Completing the square for a cubic potential in three dimensions

(a) A particle in three dimensions has H = −∇² + V with V = r³/4 (ħ²/2m = 1). E₀ is its lowest energy with angular momentum ℓ = 1. Bound E₀ from below by factorizing H, and from above by a trial state.
(b) As in (a), with ℓ = 3.

Bounds are rounded outwards (lower ones down, upper ones up). Gaps, and the percentages by which bounds miss, come from the rounded numbers as printed.

(a) Writing ψ = rYf(r), with Y a spherical harmonic, makes f a radial function in 5 dimensions, with ∇²f = f″ + 4f′/r and weight r⁴.

For real W(r), integrating ‖f′ + Wf‖² by parts gives H = A†A + U, with A = d/dr + W and U = V + div W − W², where div W = W′ + 4W/r (it is enough to treat f that vanish near r = 0). As A†A ≥ 0, E₀ ≥ inf U, and a number lies under U if the difference can be written with no negative term.

With W = ar, U = r³/4 − a²r² + 5a, and inf U is largest near a = 0.811. For W = 4r/5,
  div W = 4 and W² = 16r²/25
  U = r³/4 − 16r²/25 + 4
  U − 27/8 = r³/4 − 16r²/25 + 5/8 = (r − 5/3)²(r/4 + 7/120) + (27/200)(r − 50/27)² ≥ 0
so E₀ ≥ 27/8 = 3.375.

With W = kr + b + a/r, U = r³/4 − k²r² − 2bkr − 2ak − b² + 5k + (4b − 2ab)/r + (3a − a²)/r², and inf U is largest near a = 0.344, b = −0.638 and k = 1.08. For W = 43r/40 − 13/20 + 3/(8r),
  div W = 43/8 − 13/(5r) + 9/(8r²) and W² = 1849r²/1600 − 559r/400 + 983/800 − 39/(80r) + 9/(64r²)
  U = r³/4 − 1849r²/1600 + 559r/400 + 3317/800 − 169/(80r) + 63/(64r²)
  r²(U − 7/2) = r⁵/4 − 1849r⁴/1600 + 559r³/400 + 517r²/800 − 169r/80 + 63/64 = (r − 1)²[(r − 9/5)²(r/4 + 341/4288) + (2209/13400)(r − 98/47)²] + 1/100 ≥ 0
so E₀ ≥ 7/2 = 3.5.

Upper bound. The mean energy of any trial state is at least E₀. The state f = e^(−a²r²/2) has ⟨rⁿ⁺²⟩/⟨rⁿ⟩ = (n + 5)/(2a²) and ⟨r⟩ = 8/(3√π·a), and kinetic energy 5a²/2. So ⟨H⟩ = 5a²/2 + 2/(√π·a³), which has a minimum near a = 0.925, and a = 11/12 gives E₀ ≤ 605/288 + 3456/(1331√π) < 3.566.

So 3.500 ≤ E₀ ≤ 3.566, a gap of 1.9% of the height above the bottom of the well. Numerically (uncertified) E₀ ≈ 3.5563. On the same scale the lower bounds 3.375 and 3.500 miss it by 5.1% and 1.6%, and the upper by 0.27%. In the numerical state, and for the last W, ⟨A†A⟩ makes up 6% of E₀ − 7/2 and ⟨U − 7/2⟩ the other 94%.

(b) Writing ψ = r³Yf(r), with Y a spherical harmonic, makes f a radial function in 9 dimensions, with ∇²f = f″ + 8f′/r and weight r⁸.

For real W(r), integrating ‖f′ + Wf‖² by parts gives H = A†A + U, with A = d/dr + W and U = V + div W − W², where div W = W′ + 8W/r (it is enough to treat f that vanish near r = 0).

With W = ar, U = r³/4 − a²r² + 9a, and inf U is largest near a = 0.912. For W = 9r/10,
  div W = 81/10 and W² = 81r²/100
  U = r³/4 − 81r²/100 + 81/10
  U − 41/6 = r³/4 − 81r²/100 + 19/15 = (1/4)r(r − 11/5)² + (29/100)(r − 121/58)² + 157/34800 ≥ 0
so E₀ ≥ 41/6 > 6.833.

Upper bound. The state f = e^(−a²r²/2) has ⟨rⁿ⁺²⟩/⟨rⁿ⟩ = (n + 9)/(2a²) and ⟨r⟩ = 128/(35√π·a), and kinetic energy 9a²/2. So ⟨H⟩ = 9a²/2 + 32/(7√π·a³), which has a minimum near a = 0.970, and a = 24/25 gives E₀ ≤ 2592/625 + 15625/(3024√π) < 7.063.

So 6.833 ≤ E₀ ≤ 7.063, a gap of 3.3% of the height above the bottom of the well. Numerically (uncertified) E₀ ≈ 7.0493. On the same scale the lower bound misses it by 3.1%, and the upper by 0.19%. In the numerical state, ⟨A†A⟩ makes up 8% of E₀ − 41/6 and ⟨U − 41/6⟩ the other 92%.